Partition function of an Ising antiferromagnet on a 2×5 square grid

Spins σ = ±1 on sites a to j have H = −ΣJσσ′ over 13 bonds.
J = −1: ab, af, bc, bg, cd, ch, de, di, fg, gh, hi
J = −2: ej, ij
Bound ln Z at kT = 2.

Bounds are rounded outwards (lower ones down, upper ones up), and the gaps between them come from the printed numbers.

As a trial state, keep only the tree af, bc, bg, ch, di, ej, fg, hi, ij. Correlations multiply along it, with t₁ = tanh(1/2) = 0.4621 and t₂ = tanh(1) = 0.7616, so the other bonds' J⟨σσ⟩ are: ab via fg, t₁³; cd via hi, t₁³; de via ij, t₁t₂²; gh via bc, t₁³. Gibbs–Bogoliubov adds (3t₁³ + t₁t₂²)/T to 10 ln 2 + 7 ln cosh(1/2) + 2 ln cosh(1), so ln Z ≥ 8.921. Retuning the tree's correlations gives 9.138, with di moving most, to −0.81.

If a random tree contains each bond with probability ρ, then H is the mean of tree models with couplings J/ρ, and convexity bounds ln Z from above. With the two trees
ab, bc, cd, de, ej, fg, gh, hi, ij
ab, af, bc, bg, cd, ch, di, ej, ij
equally likely, ln Z ≤ 10 ln 2 + 3 ln cosh(1/2) + 6 ln cosh(1) ≤ 9.895. Weighting all spanning trees by Π|J| makes ρ = |J| times the effective resistance: it runs from 82/153 on di to 125/153 on ej. That gives 9.836.

Any n sites can hold Σρ ≤ n − 1, and within that limit the best ρ evens out |J|/ρ. Taking the densest part each time, and then contracting it, gives the bonds among d, e, i, j, with Σ|J| = 6 for three tree bonds; then the rest, with Σ|J| = 9 for six tree bonds. So ln Z ≤ 10 ln 2 + 3 ln cosh(1) + 6 ln cosh(3/4) ≤ 9.783, whatever the signs.

Splitting Z by the relative signs of some spins merges them into one, which feels the sum of their fields. Each line bounds one branch's ln Z with its own best ρ, after any constant ΣJσσ′/T among the merged spins.
b = h: field −a − 2c − 2g − i; 9 ln 2 + 6 ln cosh(1) + 2 ln cosh(3/4) ≤ 9.3576
b = −h: field −a + i; 9 ln 2 + 3 ln cosh(1) + 5 ln cosh(1/2) ≤ 8.1403
b = h = d: field −a − 3c − e − 2g − 2i; 8 ln 2 + ln cosh(3/2) + 3 ln cosh(7/6) + ln cosh(1) + 2 ln cosh(3/4) ≤ 9.0492
b = h = −d: field −a − c + e − 2g; 8 ln 2 + 3 ln cosh(1) + 2 ln cosh(3/4) + 2 ln cosh(1/2) ≤ 7.6033
b = −h = d: field −a − c − e; 8 ln 2 + 2 ln cosh(1) + 5 ln cosh(1/2) ≤ 7.0134
b = −h = −d: field −a + c + e + 2i; 8 ln 2 + 3 ln cosh(7/6) + 4 ln cosh(1/2) ≤ 7.7239
b = h = d = j: field −a − 3c − 3e − 2g − 4i; 7 ln 2 + ln cosh(2) + 2 ln cosh(3/2) + ln cosh(1) + 2 ln cosh(3/4) ≤ 8.839
b = h = d = −j: field −a − 3c + e − 2g; 7 ln 2 + ln cosh(3/2) + ln cosh(1) + 2 ln cosh(3/4) + ln cosh(1/2) ≤ 6.778
b = h = −d = j: field −a − c − e − 2g − 2i; 7 ln 2 + 2 ln cosh(1) + 2 ln cosh(3/4) + 2 ln cosh(1/2) ≤ 6.477
b = h = −d = −j: field −a − c + 3e − 2g + 2i; 7 ln 2 + ln cosh(3/2) + 2 ln cosh(1) + 2 ln cosh(3/4) + ln cosh(1/2) ≤ 7.212
b = −h = d = j: field −a − c − 3e − 2i; 7 ln 2 + ln cosh(3/2) + ln cosh(1) + 4 ln cosh(1/2) ≤ 6.622
b = −h = d = −j: field −a − c + e + 2i; 7 ln 2 + ln cosh(1) + 5 ln cosh(1/2) ≤ 5.887
b = −h = −d = j: field −a + c − e; 7 ln 2 + 5 ln cosh(1/2) ≤ 5.453
b = −h = −d = −j: field −a + c + 3e + 4i; 7 ln 2 + ln cosh(2) + ln cosh(3/2) + 4 ln cosh(1/2) ≤ 7.513
The table sums Z over these branches and those of further splits, giving each its own retuned tree for the lower bound. The spins are picked greedily for the upper bound, in an untimed search. Gaps are relative to ln Z − 10 ln 2, which by enumeration is 2.475.
spins merged | ln Z ≥ | ln Z ≤ | gap | time
bh | 9.277 | 9.617 | 14% | 0.07 s
bhd | 9.334 | 9.539 | 8.3% | 0.09 s
bhdj | 9.353 | 9.470 | 4.7% | 0.1 s
bhdjf | 9.406 | 9.407 | 0.040% | 0.04 s

Of four rings of 4 bonds, none is frustrated. Enumeration gives the levels −15 (×2), −11 (×10), −9 (×28), −7 (×40), … and ln Z = 9.406. Bethe's choice ρ = 1 gives 9.120, which the bounds already show to be too low. At other temperatures, without branching, ln Z is bounded as follows.
T | tree ≥ | exact | reweighted ≤
8 | 7.04 | 7.08 | 7.13
4 | 7.41 | 7.54 | 7.71
1 | 15.78 | 15.82 | 16.04
1/2 | 30.69 | 30.69 | 30.71